Lower bounds from smaller clusters, for a biexciton on an ionized donor with hole mass 50 and electron mass 1

Five point charges move in continuous three-dimensional space, with H = Σ pᵢ²/2mᵢ + Σᵢ<ⱼ qᵢqⱼ/rᵢⱼ and ħ = 1. Particles 1 to 5 have charges +1, +1, +1, −1, −1 and masses ∞, 50, 50, 1, 1. E is the bottom of the spectrum, with identical particles symmetric in space. Labels such as 14 name groups of particles. Bound E by splitting H.

Bounds are rounded outwards (lower ones down, upper ones up). Gaps, and percentages of them, come from the printed numbers.

If H is split into pieces, E is at least the sum of their ground energies. An attraction −g/r with kinetic energy νk²/2, where the momentum k is conjugate to the separation, has the ground energy −g²/(2ν). An isolated pair has ν = 1/mᵢ + 1/mⱼ:
attracting pairs | g | ν | energy alone
14, 15 | 1 | 1 | −0.5
24, 25, 34, 35 | 1 | 1.02 | −0.4902

Drop the repulsions (12, 13, 23, 45) and divide each particle's kinetic energy equally among its attractions. Rounded down, the pairs get ν₁₄ = ν₁₅ = 1/3; ν₂₄ = ν₂₅ = ν₃₄ = ν₃₅ = 0.3433, so E ≥ −½[2 × 1/(1/3) + 4 × 1/0.3433] ≥ −8.8259. Tuning the shares was found to gain under 1%.

Any combination Σcₙpₙ with cⱼ − cᵢ = 1 (and c₁ = 0) is conjugate to the separation of i and j. A semidefinite program picks
k₁₄ = 0.085p₂ + 0.085p₃ + p₄ + 0.053p₅, ν₁₄ = 0.39
k₁₅ = 0.085p₂ + 0.085p₃ + 0.053p₄ + p₅, ν₁₅ = 0.39
k₂₄ = −0.131p₂ + 0.027p₃ + 0.869p₄ − 0.03p₅, ν₂₄ = 0.4
k₂₅ = −0.131p₂ + 0.027p₃ − 0.03p₄ + 0.869p₅, ν₂₅ = 0.4
k₃₄ = 0.027p₂ − 0.131p₃ + 0.869p₄ − 0.03p₅, ν₃₄ = 0.4
k₃₅ = 0.027p₂ − 0.131p₃ − 0.03p₄ + 0.869p₅, ν₃₅ = 0.4
To three decimals, Σνk² is 0.02p₂² + 0.02p₃² + 0.996p₄² + 0.996p₅² − 0.001p₄·p₅, and twice the kinetic energy is 0.02p₂² + 0.02p₃² + p₄² + p₅². Unrounded, the latter minus the former is positive semidefinite. So E ≥ −½[2 × 1/0.39 + 4 × 1/0.4] ≥ −7.5642.

A triple can also keep part of a repulsion. Each takes a positive part of the kinetic form, which fixes its three ν (rounded here, with their shares of the isolated values; the rest of each is spent in triples that lack that pair). Its energy is at least inf (hφ)/φ for its Hamiltonian h and any φ > 0 (Barta). Here log φ is a polynomial of 255 terms in compactified distances, and Bernstein expansions verify the infimum. With optimized shares:
145: potential −0.19/r₁₄ − 0.19/r₁₅ + 0.36/r₄₅, with ν₁₄ = 0.09560 (9.6%), ν₁₅ = 0.09560 (9.6%), ν₄₅ = 0.14421 (7.2%). Its pair 14 alone would have −0.1888, and the triple is above −0.18909.
245 (and likewise 345): potential −0.18/r₂₄ − 0.18/r₂₅ + 0.32/r₄₅, with ν₂₄ = 0.09671 (9.5%), ν₂₅ = 0.09671 (9.5%), ν₄₅ < 0.00001. Its pair 24 alone would have −0.1675, and the triple is above −0.16778.
124 (and likewise 125, 134, 135): potential −0.405/r₁₄ − 0.41/r₂₄ + 0.5/r₁₂, with ν₁₄ = 0.2808 (28%), ν₂₄ = 0.2878 (28%), ν₁₂ < 0.0001. Its pair 14 alone would have −0.2921, and the triple is above −0.29560.
234 (and likewise 235): potential −0.41/r₂₄ − 0.41/r₃₄ + 0.5/r₂₃, with ν₂₄ = 0.2862 (28%), ν₃₄ = 0.2862 (28%), ν₂₃ < 0.0001. Its pair 24 alone would have −0.2937, and the triple is above −0.29854.
So E ≥ −0.18909 − 2 × 0.16778 − 4 × 0.29560 − 2 × 0.29854 ≥ −2.3042.

From above, 300 correlated Gaussians give E ≤ −1.2463, in ball arithmetic. Relative to that energy:
pieces | E ≥ | gap | seconds
pairs, equal shares | −8.8259 | 608% | –
pairs, mixed momenta | −7.5642 | 507% | 0.03
triples | −2.3042 | 85% | 82
Thus −2.3042 ≤ E ≤ −1.2463, from the row for triples. Triples close 83% of the gap that pairs leave.

The rest is uncertified. The triples' own trial energies add up to −2.2813, so up to about 2.2% of their gap comes from bounding them, and the rest from the splitting. With the repulsions dropped, the best triples would give about −7.24. In the Gaussian state the repulsion is 1.09 (12, 13), 0.503 (23) and 0.562 (45), or 34% of the pairs' gap of 6.3179. Each triple's mean in that state exceeds its bound. The last column is the loss, relative to |E|, of the best splitting without that triple and its copies.
triple | mean | excess, over all copies | loss without it
145 | −0.00293 | 0.18616 | 5.1%
245 (×2) | −0.00852 | 0.31852 | 8.8%
124 (×4) | −0.20346 | 0.36856 | 132%
234 (×2) | −0.20628 | 0.18452 | 43%

The relaxations' optimal ⟨1/r⟩, beside the Gaussian state's:
pairs | coupling | pairs' optimum | triples' optimum | Gaussians
12, 13 | +1 | dropped | 0.40 | 0.543
14, 15 | −1 | 2.56 | 0.99 | 0.807
23 | +1 | dropped | 0.36 | 0.503
24, 25, 34, 35 | −1 | 2.50 | 0.94 | 0.758
45 | +1 | dropped | under 0.004 | 0.562